Choosing moments to bound the energy of a seven-site piece of the triangular lattice in the attractive Hubbard model

The sites, with one orbital each, lie on a triangular grid:

 1   2   3
   4   5   6   7

The 10 nearest-neighbour bonds are 1–2–3, 4–5–6–7, 1–4, 2–4, 2–5, 3–5 and 3–6. The Hamiltonian is H = −t Σ hᵢⱼ + U Σ nᵢ↑nᵢ↓, where hᵢⱼ = Σσ (c†ᵢσ cⱼσ + h.c.) hops along a bond. Here t = 1 and U = −6, so energies are in units of t.

E₀ is the lowest energy of this finite lattice model with six electrons. Which of 10 families of constraints raise a lower bound on it most cheaply?

Bounds are rounded outwards (lower ones down, upper ones up), and in the table of candidates, shares between 1.5% and 2% are rounded down. Unless stated otherwise, gaps and percentages come from the printed numbers.

The one-electron levels are −3.210, −1.467, −0.301, 0.461, 1, 1.595 and 1.923, so six free electrons close a shell below a gap of 0.762, at a total of −9.96. With the interaction, the best determinant found gives E₀ ≤ −20.7323, and a Lanczos vector of spin 0 over 1225 determinants gives E₀ ≤ −21.9091. Their difference, 1.1768, serves as the correlation energy.

A ground state makes the matrix ⟨A†B⟩ positive semidefinite for A, B in any list of operators, and has ⟨A†(Σnᵢ − 6)⟩ = 0, so the least ⟨H⟩ under these conditions is a lower bound. The first list has 1, cᵢσ, nᵢ, nᵢ↑nᵢ↓, cᵢ↑cᵢ↓, the spins Sᵢ and their adjoints. Averaging over spin rotations leaves 161 unknown moments, and the bound is −27.9561, which up to rounding is the free value plus U for three pairs. No state has the optimal moments found. They make site 6 empty, single and double with probabilities p₀ = 0.537, p₁ = 0.000 and p₂ = 0.463, for which Cauchy–Schwarz limits √(⟨h₃₆⟩² + ⟨h₅₆⟩² + ⟨h₆₇⟩²) to √(8p₁)(√p₀ + √p₂) = 0.00, yet they have √(0.839² + 0.744² + 1.605²) = 1.96.

At site 3 the equations of motion are
  [c₃↑, H] = −c₂↑ − c₅↑ − c₆↑ − 6n₃↓c₃↑,
  [n₃↓c₃↑, H] = −6n₃↓c₃↑ − (n₃↓c₂↑ − S⁻₃c₂↓ + c†₂↓c₃↑c₃↓) − (n₃↓c₅↑ − S⁻₃c₅↓ + c†₅↓c₃↑c₃↓) − (n₃↓c₆↑ − S⁻₃c₆↓ + c†₆↓c₃↑c₃↓).
They suggest some of these 10 candidates, each taken together with adjoints, spin-rotated images and i ↔ j:
- Hubbard operators: nᵢ↓cᵢ↑ on the 7 sites
- bond hops: c†ᵢσ cⱼσ′ on the 10 bonds
- bond pairs: cᵢσ cⱼσ′ on the 10 bonds
- spin-dressed electrons: Sᶻᵢcⱼ↑ + S⁻ᵢcⱼ↓ on the 10 bonds
- pair-dressed holes: c†ⱼ↓cᵢ↑cᵢ↓ on the 10 bonds
- spin twists: Sᵢ×Sⱼ on the 10 bonds
- assisted hops: Σσ (nᵢ,−σ − ½)c†ᵢσ cⱼσ on the 10 bonds
- distant pair dressings: c†ₖ↓cᵢ↑cᵢ↓ on the 7 pairs i, k two bonds apart
- distant pairs: cᵢσ cₖσ′ on the 7 pairs i, k two bonds apart
- three-site density matrices: ρ ⪰ 0 on the 14 connected triples

Each round tries every candidate left. The table gives the share of the remaining gap that it closes, and in brackets the moments that it adds. Of those that close at least 2% and a third of the round's largest share, the best per added moment is kept. A row ends when its family is kept. We stop after six rounds. Figures for sets whose bounds aren't printed use unrounded values.

candidate | round 1 | round 2 | round 3 | round 4 | round 5 | round 6
Hubbard operators | 88% (63)
bond hops | 85% (298) | 8% (278) | 23% (222) | 22% (188)
bond pairs | 0% (160) | 0% (140) | 24% (86)
spin-dressed electrons | 65% (288) | 16% (334) | 32% (504) | 27% (482) | 18% (462) | 16% (336)
pair-dressed holes | 0% (256) | 19% (336)
spin twists | 0% (45) | 0% (45) | 0.1% (45) | 1% (45) | 1% (135) | 2% (69)
assisted hops | 70% (617) | 4% (580) | 6% (514) | 5% (492) | 24% (696) | 22% (440)
distant pair dressings | 0% (152) | 11% (208) | 18% (410) | 13% (396) | 12% (346) | 9% (306)
distant pairs | 0% (91) | 0% (77) | 0.1% (48) | 6% (188) | 10% (90) | 1.5% (90)
three-site density matrices | 79% (1003) | 39% (952) | 55% (780) | 41% (758) | 40% (698)

round | added | moments | largest block | seconds for the kept set | E₀ ≥ | gap/correlation energy
1 | Hubbard operators | 224 | 14 | 0.04 | −22.6428 | 62%
2 | pair-dressed holes | 560 | 34 | 0.2 | −22.5053 | 51%
3 | bond pairs | 646 | 34 | 0.3 | −22.3623 | 39%
4 | bond hops | 834 | 34 | 0.6 | −22.2633 | 30%
5 | three-site density matrices | 1532 | 34 | 2.7 | −22.1199 | 18%
6 | assisted hops | 1972 | 74 | 4.4 | −22.0732 | 14%

The bond pairs work together with the pair-dressed holes: they raise the bound by under 0.001 in round 2, but by 0.1430 in round 3. Once the Hubbard operators are in, the gain from bond hops falls from 5.156 to 0.056. Leaving one family out of the final set multiplies its gap by 1.30 (Hubbard operators), 1.25 (pair-dressed holes), 1.02 (bond pairs), 1.51 (bond hops), 1.65 (three-site density matrices) and 1.28 (assisted hops).

Here are some uncertified moments of the optima found, beside the trial state's. Spin correlations are left out where the energy needn't fix them yet.

moment | round 1 | round 2 | round 6 | trial state
⟨n₁⟩ | 0.840 | 0.904 | 0.934 | 0.896
⟨n₂⟩ | 0.745 | 0.730 | 0.642 | 0.566
⟨n₃⟩ | 0.878 | 0.838 | 0.821 | 0.870
⟨n₄⟩ | 0.875 | 0.803 | 0.737 | 0.726
⟨n₅⟩ | 0.714 | 0.757 | 0.703 | 0.678
⟨n₆⟩ | 0.947 | 0.922 | 0.844 | 0.727
⟨n₇⟩ | 1.000 | 1.046 | 1.320 | 1.537
⟨n₁↑n₁↓⟩ | 0.364 | 0.395 | 0.406 | 0.383
⟨n₂↑n₂↓⟩ | 0.284 | 0.277 | 0.230 | 0.192
⟨n₃↑n₃↓⟩ | 0.375 | 0.351 | 0.333 | 0.354
⟨n₄↑n₄↓⟩ | 0.369 | 0.328 | 0.291 | 0.285
⟨n₅↑n₅↓⟩ | 0.272 | 0.296 | 0.262 | 0.248
⟨n₆↑n₆↓⟩ | 0.395 | 0.384 | 0.342 | 0.285
⟨n₇↑n₇↓⟩ | 0.467 | 0.487 | 0.623 | 0.732
⟨h₁₂⟩ | 0.766 | 0.749 | 0.687 | 0.692
⟨h₁₄⟩ | 0.860 | 0.857 | 0.871 | 0.932
⟨h₂₃⟩ | 0.637 | 0.624 | 0.583 | 0.521
⟨h₂₄⟩ | 0.756 | 0.762 | 0.746 | 0.766
⟨h₂₅⟩ | 0.682 | 0.666 | 0.662 | 0.638
⟨h₃₅⟩ | 0.758 | 0.799 | 0.862 | 0.927
⟨h₃₆⟩ | 0.775 | 0.734 | 0.705 | 0.674
⟨S₁·S₂⟩ | – | – | −0.035 | −0.036
⟨S₁·S₄⟩ | – | – | −0.047 | −0.051
⟨S₂·S₃⟩ | – | – | −0.028 | −0.024
⟨S₂·S₄⟩ | – | – | −0.038 | −0.041
⟨S₂·S₅⟩ | – | – | −0.031 | −0.031
⟨S₃·S₅⟩ | – | – | −0.045 | −0.051

With the multipliers checked in interval arithmetic, the families kept give −22.0732 ≤ E₀ ≤ −21.9091. For other values of U, here is the bracket with the first list and Hubbard operators, and the share of it that one more family closes.

U | −8 | −2 | 1 | 2 | 4 | 8 | 16
E₀ ≤ | −27.058 | −13.164 | −8.709 | −7.711 | −6.337 | −4.968 | −3.973
E₀ ≥ | −27.834 | −13.416 | −8.832 | −8.105 | −7.141 | −6.044 | −5.067
bond hops | 6% | 16% | 40% | 36% | 24% | 14% | 8%
bond pairs | 0% | 0% | 0% | 0% | <0.1% | <0.1% | 0%
spin-dressed electrons | 13% | 34% | 76% | 75% | 68% | 62% | 59%
pair-dressed holes | 19% | 25% | 25% | 13% | 8% | 6% | 5%
spin twists | 0% | 0% | 0% | 0% | 0% | 0% | 0%
assisted hops | 9% | 0% | 1% | 1% | 4% | 11% | 20%
distant pair dressings | 9% | 19% | 19% | 12% | 9% | 8% | 7%
distant pairs | 0% | 0% | 0% | 0% | 0% | 0% | 0%
three-site density matrices | 40% | 36% | 40% | 46% | 43% | 47% | 55%